Eleven strictly correlated dipoles in a Gaussian dot with a dome-shaped core

In the continuous plane, eleven dipoles have a density ρ that is the sum of a part ∝ (1 − r²/4)³ for r < 2, holding 4, and a part ∝ exp(−r²/9), holding 7. Pairs at distance d repel with w = 1/d³. V is the least mean repulsion of any plan, a joint distribution of the 11 positions with density ρ.

Bounds on V are rounded outwards (lower ones down, upper ones up), and percentages come from the printed numbers unless stated otherwise.

A first bound uses only ∫r²ρ = 4·0.8 + 7·9 = 66.2. As Σ_{i<j} d² = 11Σ|r_i|² − |Σr_i|², the mean d² of the 55 pairs is at most (1/5)·66.2 = 13.24, and since w is falling and convex in d², V is at least 55 times w at that d²: V ≥ 1.1.

Upper bounds. The mean number N(r) within r is 1, 2, … at r = 0.474, 0.700, 0.903, 1.11, 1.37, 1.75, 2.24, 2.76, 3.36, 4.18. Cut ρ into 2200 thin annuli of equal weight, deal them into 200 equally likely configurations, optimize each one's angles and rotate it at random. Placing dipoles at N(r) = t, 1 + t, 2 + t, … for 0 < t < 1 gives V ≤ 11.1891, the zigzag t, 2 − t, 2 + t, 4 − t, 4 + t, … gives 10.6601, and annealing the deal gives 10.4643 (8 s).

Lower bounds. Suppose w ≥ g = u(r) + u(r′) + Σ_{l≤L} K_l(r, r′) cos lθ at all radii and mutual angles θ, where each kernel K_l is positive semidefinite. Summed over all pairs and self-pairs, its term is a sum of squared multipole moments, which average at least those of ρ (zero for l > 0). So V ≥ 10∫ρu + ½∬ρρK₀ − ½Σ∫ρK_l(r, r). A semidefinite program finds g in 20 radial splines, and interval arithmetic checks it everywhere, lowering it slightly where needed. Gaps to the best plan are relative to its repulsion:
L | unknowns | V ≥ | gap | time | g at r = r′ = 1.5
0 | 210 | 4.9991 | 52% | 5 s | 0.0370
1 | 420 | 8.6197 | 18% | 9 s | 0.0962 + 0.0850 cos θ
2 | 630 | 10.0090 | 4.4% | 11 s | 0.1682 + 0.1985 cos θ + 0.0673 cos 2θ
3 | 840 | 10.4151 | 0.47% | 13 s | 0.2354 + 0.3100 cos θ + 0.1405 cos 2θ + 0.0435 cos 3θ
4 | 1050 | 10.4391 | 0.24% | 16 s | 0.2548 + 0.3395 cos θ + 0.1645 cos 2θ + 0.0585 cos 3θ + 0.0095 cos 4θ
6 | 1470 | 10.4408 | 0.22% | 24 s | 0.2511 + 0.3353 cos θ + 0.1604 cos 2θ + 0.0563 cos 3θ + 0.0077 cos 4θ + 0.0003 cos 5θ + 0.0006 cos 6θ
8 | 1890 | 10.4471 | 0.16% | 38 s | 0.2490 + 0.3290 cos θ + 0.1554 cos 2θ + 0.0538 cos 3θ + 0.0062 cos 4θ + 0.0011 cos 5θ + 0.0021 cos 6θ + 0.0035 cos 7θ + 0.0005 cos 8θ
12 | 2730 | 10.4477 | 0.16% | 84 s | 0.2495 + 0.3297 cos θ + 0.1553 cos 2θ + 0.0538 cos 3θ + 0.0062 cos 4θ + 0.0009 cos 5θ + 0.0020 cos 6θ + 0.0039 cos 7θ + 0.0010 cos 8θ + 0.0003 cos 9θ + 0.0001 cos 11θ
Terms of g under 0.00005 in size are left out.

So 10.4477 ≤ V ≤ 10.4643. What follows is uncertified. In the best plan, multipole fluctuations account for 5% of the unrounded gap (l = 0), 8% (l = 1), 4% (l = 2) and 4% (l = 3). The rest is any other l, w − g on the plan's pairs, and discretization.

The bound's derivative approximates the Kantorovich potential v = δV/δρ; a trap −v would balance the repulsion. The last three columns are averages over the best plan, for a dipole at r and for the count within r:
r | N(r) | ρ | v − v(5.7) | outward force | distance to nearest neighbour | count's variance
0.21 | 0.21 | 1.5 | 8.83 | 3.7 | 0.92 | 0.17
0.36 | 0.59 | 1.4 | 8.12 | 5.9 | 0.91 | 0.24
0.63 | 1.67 | 1.2 | 6.31 | 7.3 | 0.91 | 0.41
0.86 | 2.79 | 0.92 | 4.74 | 6.4 | 0.95 | 0.26
1.1 | 3.93 | 0.65 | 3.38 | 4.9 | 1.0 | 0.52
1.4 | 5.10 | 0.37 | 2.18 | 3.2 | 1.2 | 0.55
1.8 | 6.11 | 0.18 | 1.24 | 1.6 | 1.4 | 0.10
2.3 | 7.11 | 0.14 | 0.666 | 0.77 | 1.8 | 0.61
2.9 | 8.25 | 0.097 | 0.343 | 0.36 | 2.2 | 0.37
3.6 | 9.34 | 0.059 | 0.166 | 0.17 | 2.7 | 0.39
4.7 | 10.40 | 0.021 | 0.0460 | 0.065 | 3.6 | 0.39
5.7 | 10.81 | 0.0067 | 0 | 0.031 | 4.4 | 0.15

How closely the rounded series for g follow w at r = r′ = 1.5 (rounded and not yet lowered, they can slightly exceed it):
θ | w | L = 1 | L = 2 | L = 4 | L = 12
15° | 16.6549 | 0.1783 | 0.4182 | 0.7713 | 0.7420
30° | 2.1362 | 0.1698 | 0.3738 | 0.6263 | 0.6030
45° | 0.6609 | 0.1563 | 0.3086 | 0.4440 | 0.4417
60° | 0.2963 | 0.1387 | 0.2338 | 0.2791 | 0.2835
75° | 0.1642 | 0.1182 | 0.1613 | 0.1636 | 0.1622
90° | 0.1048 | 0.0962 | 0.1009 | 0.0998 | 0.0994
105° | 0.0742 | 0.0742 | 0.0585 | 0.0706 | 0.0730
120° | 0.0570 | 0.0537 | 0.0353 | 0.0566 | 0.0571
150° | 0.0411 | 0.0226 | 0.0299 | 0.0383 | 0.0401
180° | 0.0370 | 0.0112 | 0.0370 | 0.0308 | 0.0253

Each program's dual is a relaxed pair distribution. In any plan 11 + 2⟨Σ_{i<j} cos lθ⟩ is a mean square, but these distributions need to keep it nonnegative only for l ≤ L:
l | L = 1 | L = 2 | L = 4 | L = 12 | plan
1 | 0.1 | 0.3 | 0.9 | 1.0 | 1.0
2 | −89 | 0.6 | 0.9 | 0.8 | 0.5
3 | 37 | −68 | 0.6 | 0.6 | 0.9
4 | 94 | 51 | 11 | 9 | 8
5 | −26 | 4 | 11 | 9 | 0.8
6 | −49 | 57 | 32 | 30 | 38

Some of the plan's configurations, as radii and angles from the outermost, with their repulsion before rounding:
3.6 at 0°, 3.6 at 78°, 2.9 at 287°, 2.9 at 151°, 2.5 at 219°, 1.2 at 39°, 1.1 at 331°, 1.0 at 108°, 0.82 at 258°, 0.82 at 180°, 0.15 at 38°: repulsion 10.7
4.3 at 0°, 3.8 at 85°, 3.0 at 285°, 2.6 at 153°, 2.2 at 218°, 1.4 at 40°, 1.2 at 334°, 1.0 at 106°, 0.79 at 266°, 0.68 at 181°, 0.25 at 25°: repulsion 10.6
5.0 at 0°, 3.8 at 90°, 3.1 at 282°, 2.3 at 154°, 2.0 at 218°, 1.6 at 40°, 1.4 at 334°, 0.96 at 103°, 0.79 at 270°, 0.58 at 181°, 0.33 at 18°: repulsion 10.5
5.8 at 0°, 4.0 at 97°, 3.1 at 283°, 2.1 at 157°, 1.7 at 221°, 1.7 at 43°, 1.4 at 339°, 0.98 at 103°, 0.76 at 276°, 0.52 at 182°, 0.39 at 22°: repulsion 10.4
5.9 at 0°, 4.5 at 109°, 2.8 at 291°, 2.2 at 168°, 2.0 at 52°, 1.5 at 231°, 1.4 at 349°, 1.1 at 112°, 0.65 at 288°, 0.51 at 182°, 0.45 at 41°: repulsion 10.3